The curvature of the energy in N for the Bose–Hubbard model on a Möbius ladder of four rungs

The bonds ⟨ij⟩ are 1–2, 1–5, 1–8, 2–3, 2–6, 3–4, 3–7, 4–5, 4–8, 5–6, 6–7, 7–8. N bosons have H = −Σ t(bᵢ†bⱼ + bⱼ†bᵢ) + Σ U nᵢ(nᵢ − 1)/2. With E(N) the lowest eigenvalue, is G = E(N + 1) + E(N − 1) − 2E(N) positive?
  (a) N = 2; t = 1; U = 8
  (b) N = 2; t = 1; U = −1

Bounds are rounded outwards (lower ones down, upper ones up). Percentages come from the rounded numbers as printed.

(a) Take N = 1. Use the symmetric wavefunction ψ of the N positions, labelled by the sites' occupations. A hop from a site with n bosons then carries a factor n. No off-diagonal element is positive, so by Perron–Frobenius some ground state is nonnegative and has every symmetry. Up to the site permutations (1 2 3 4 5 6 7 8) and (1 3)(4 8)(5 7), the amplitudes (with their weights) are ψ₁ on 10000000 (8). The weight w counts the configurations that share an amplitude, times N!/Π nᵢ!. H is symmetric for the squared norm Σ wψ², and ⟨H⟩ = Σ wψ(Hψ)/Σ wψ². On the amplitudes, H acts as
  (Hψ)₁ = −3ψ₁
So E(1) = −3.

Take N = 2. The amplitudes (with their weights) are ψ₁ on 20000000 (8), ψ₂ on 11000000 (16), ψ₃ on 10100000 (16), ψ₄ on 10010000 (16), ψ₅ on 10001000 (8). Now
  (Hψ)₁ = 8ψ₁ − 4ψ₂ − 2ψ₅
  (Hψ)₂ = −2ψ₁ − 2ψ₃ − 2ψ₄
  (Hψ)₃ = −2ψ₂ − 2ψ₃ − 2ψ₄
  (Hψ)₄ = −2ψ₂ − 2ψ₃ − 2ψ₅
  (Hψ)₅ = −2ψ₁ − 4ψ₄
For any positive ψ, the lowest level is a weighted average of the entry-by-entry ratios Hψ/ψ, as the overlap of ψ with that nonnegative ground state shows. So the least ratio is a lower bound (Barta), while ⟨H⟩ is an upper bound. ψ = (9, 20, 24, 23, 20) gives Hψ = (−48, −112, −134, −128, −110), with ratios of about −5.33, −5.6, −5.58, −5.57, −5.5. The least gives E(2) ≥ −28/5 = −5.6, and ⟨H⟩ = (−3456 − 35840 − 51456 − 47104 − 17600)/(648 + 6400 + 9216 + 8464 + 3200) ≤ −5.5663.

Take N = 3. The amplitudes (with their weights) are ψ₁ on 30000000 (8), ψ₂ on 21000000 (48), ψ₃ on 20100000 (48), ψ₄ on 20010000 (48), ψ₅ on 20001000 (24), ψ₆ on 11100000 (48), ψ₇ on 11010000 (96), ψ₈ on 11001000 (96), ψ₉ on 10101000 (48), ψ₁₀ on 10100100 (48). Now
  (Hψ)₁ = 24ψ₁ − 6ψ₂ − 3ψ₅
  (Hψ)₂ = −ψ₁ + 6ψ₂ − ψ₃ − ψ₄ − 2ψ₆ − 2ψ₈
  (Hψ)₃ = −ψ₂ + 7ψ₃ − ψ₄ − 2ψ₆ − 2ψ₇ − 2ψ₉
  (Hψ)₄ = −ψ₂ − ψ₃ + 8ψ₄ − ψ₅ − 2ψ₇ − 4ψ₈
  (Hψ)₅ = −ψ₁ − 2ψ₄ + 6ψ₅ − 4ψ₈
  (Hψ)₆ = −2ψ₂ − 2ψ₃ − 4ψ₇ − ψ₁₀
  (Hψ)₇ = −ψ₃ − ψ₄ − 2ψ₆ − 2ψ₇ − ψ₈ − ψ₉ − ψ₁₀
  (Hψ)₈ = −ψ₂ − 2ψ₄ − ψ₅ − ψ₇ − 2ψ₈ − ψ₉ − ψ₁₀
  (Hψ)₉ = −2ψ₃ − 2ψ₇ − 2ψ₈ − ψ₉ − 2ψ₁₀
  (Hψ)₁₀ = −ψ₆ − 2ψ₇ − 2ψ₈ − 2ψ₉ − 2ψ₁₀
ψ = (3, 10, 14, 13, 10, 27, 31, 26, 32, 36) gives Hψ = (−18, −76, −105, −96, −73, −208, −237, −197, −246, −277), with ratios of about −6, −7.6, −7.5, −7.38, −7.3, −7.70, −7.65, −7.58, −7.69, −7.69. The least gives E(3) ≥ −208/27 ≥ −7.7038, and ⟨H⟩ = (−432 − 36480 − 70560 − 59904 − 17520 − 269568 − 705312 − 491712 − 377856 − 478656)/(72 + 4800 + 9408 + 8112 + 2400 + 34992 + 92256 + 64896 + 49152 + 62208) ≤ −7.6394.

Hence G ≥ −7.7038 − 3 − 2·(−5.5663) = 0.4288 and G ≤ −7.6394 − 3 − 2·(−5.6) = 0.5606, a range of 27% of the uncertified numerical value 0.493. So G > 0, and at any chemical potential μ strictly between −2.5663 and −2.1375, E − μN is lower at N = 2 than at 1 or 3.

(b) Take N = 1. Up to the site permutations (1 2 3 4 5 6 7 8) and (1 3)(4 8)(5 7), the amplitudes (with their weights) are ψ₁ on 10000000 (8). Now
  (Hψ)₁ = −3ψ₁
So E(1) = −3.

Take N = 2. The amplitudes (with their weights) are ψ₁ on 20000000 (8), ψ₂ on 11000000 (16), ψ₃ on 10100000 (16), ψ₄ on 10010000 (16), ψ₅ on 10001000 (8). Now
  (Hψ)₁ = −ψ₁ − 4ψ₂ − 2ψ₅
  (Hψ)₂ = −2ψ₁ − 2ψ₃ − 2ψ₄
  (Hψ)₃ = −2ψ₂ − 2ψ₃ − 2ψ₄
  (Hψ)₄ = −2ψ₂ − 2ψ₃ − 2ψ₅
  (Hψ)₅ = −2ψ₁ − 4ψ₄
ψ = (29, 25, 24, 24, 25) gives Hψ = (−179, −154, −146, −148, −154), with ratios of about −6.17, −6.16, −6.08, −6.17, −6.16. The least gives E(2) ≥ −179/29 ≥ −6.1725, and ⟨H⟩ = (−41528 − 61600 − 56064 − 56832 − 30800)/(6728 + 10000 + 9216 + 9216 + 5000) ≤ −6.1460.

Take N = 3. The amplitudes (with their weights) are ψ₁ on 30000000 (8), ψ₂ on 21000000 (48), ψ₃ on 20100000 (48), ψ₄ on 20010000 (48), ψ₅ on 20001000 (24), ψ₆ on 11100000 (48), ψ₇ on 11010000 (96), ψ₈ on 11001000 (96), ψ₉ on 10101000 (48), ψ₁₀ on 10100100 (48). Now
  (Hψ)₁ = −3ψ₁ − 6ψ₂ − 3ψ₅
  (Hψ)₂ = −ψ₁ − 3ψ₂ − ψ₃ − ψ₄ − 2ψ₆ − 2ψ₈
  (Hψ)₃ = −ψ₂ − 2ψ₃ − ψ₄ − 2ψ₆ − 2ψ₇ − 2ψ₉
  (Hψ)₄ = −ψ₂ − ψ₃ − ψ₄ − ψ₅ − 2ψ₇ − 4ψ₈
  (Hψ)₅ = −ψ₁ − 2ψ₄ − 3ψ₅ − 4ψ₈
  (Hψ)₆ = −2ψ₂ − 2ψ₃ − 4ψ₇ − ψ₁₀
  (Hψ)₇ = −ψ₃ − ψ₄ − 2ψ₆ − 2ψ₇ − ψ₈ − ψ₉ − ψ₁₀
  (Hψ)₈ = −ψ₂ − 2ψ₄ − ψ₅ − ψ₇ − 2ψ₈ − ψ₉ − ψ₁₀
  (Hψ)₉ = −2ψ₃ − 2ψ₇ − 2ψ₈ − ψ₉ − 2ψ₁₀
  (Hψ)₁₀ = −ψ₆ − 2ψ₇ − 2ψ₈ − 2ψ₉ − 2ψ₁₀
ψ = (32, 23, 21, 21, 23, 19, 18, 19, 18, 18) gives Hψ = (−303, −219, −196, −200, −219, −178, −171, −180, −170, −165), with ratios of about −9.47, −9.52, −9.33, −9.52, −9.52, −9.37, −9.5, −9.47, −9.44, −9.17. The least gives E(3) ≥ −200/21 ≥ −9.5239, and ⟨H⟩ = (−77568 − 241776 − 197568 − 201600 − 120888 − 162336 − 295488 − 328320 − 146880 − 142560)/(8192 + 25392 + 21168 + 21168 + 12696 + 17328 + 31104 + 34656 + 15552 + 15552) ≤ −9.4423.

Hence G ≥ −9.5239 − 3 − 2·(−6.146) = −0.2319 and G ≤ −9.4423 − 3 − 2·(−6.1725) = −0.0973, a range of 89% of the numerical value −0.151. So G < 0, and N = 2 minimizes E − μN at no chemical potential μ.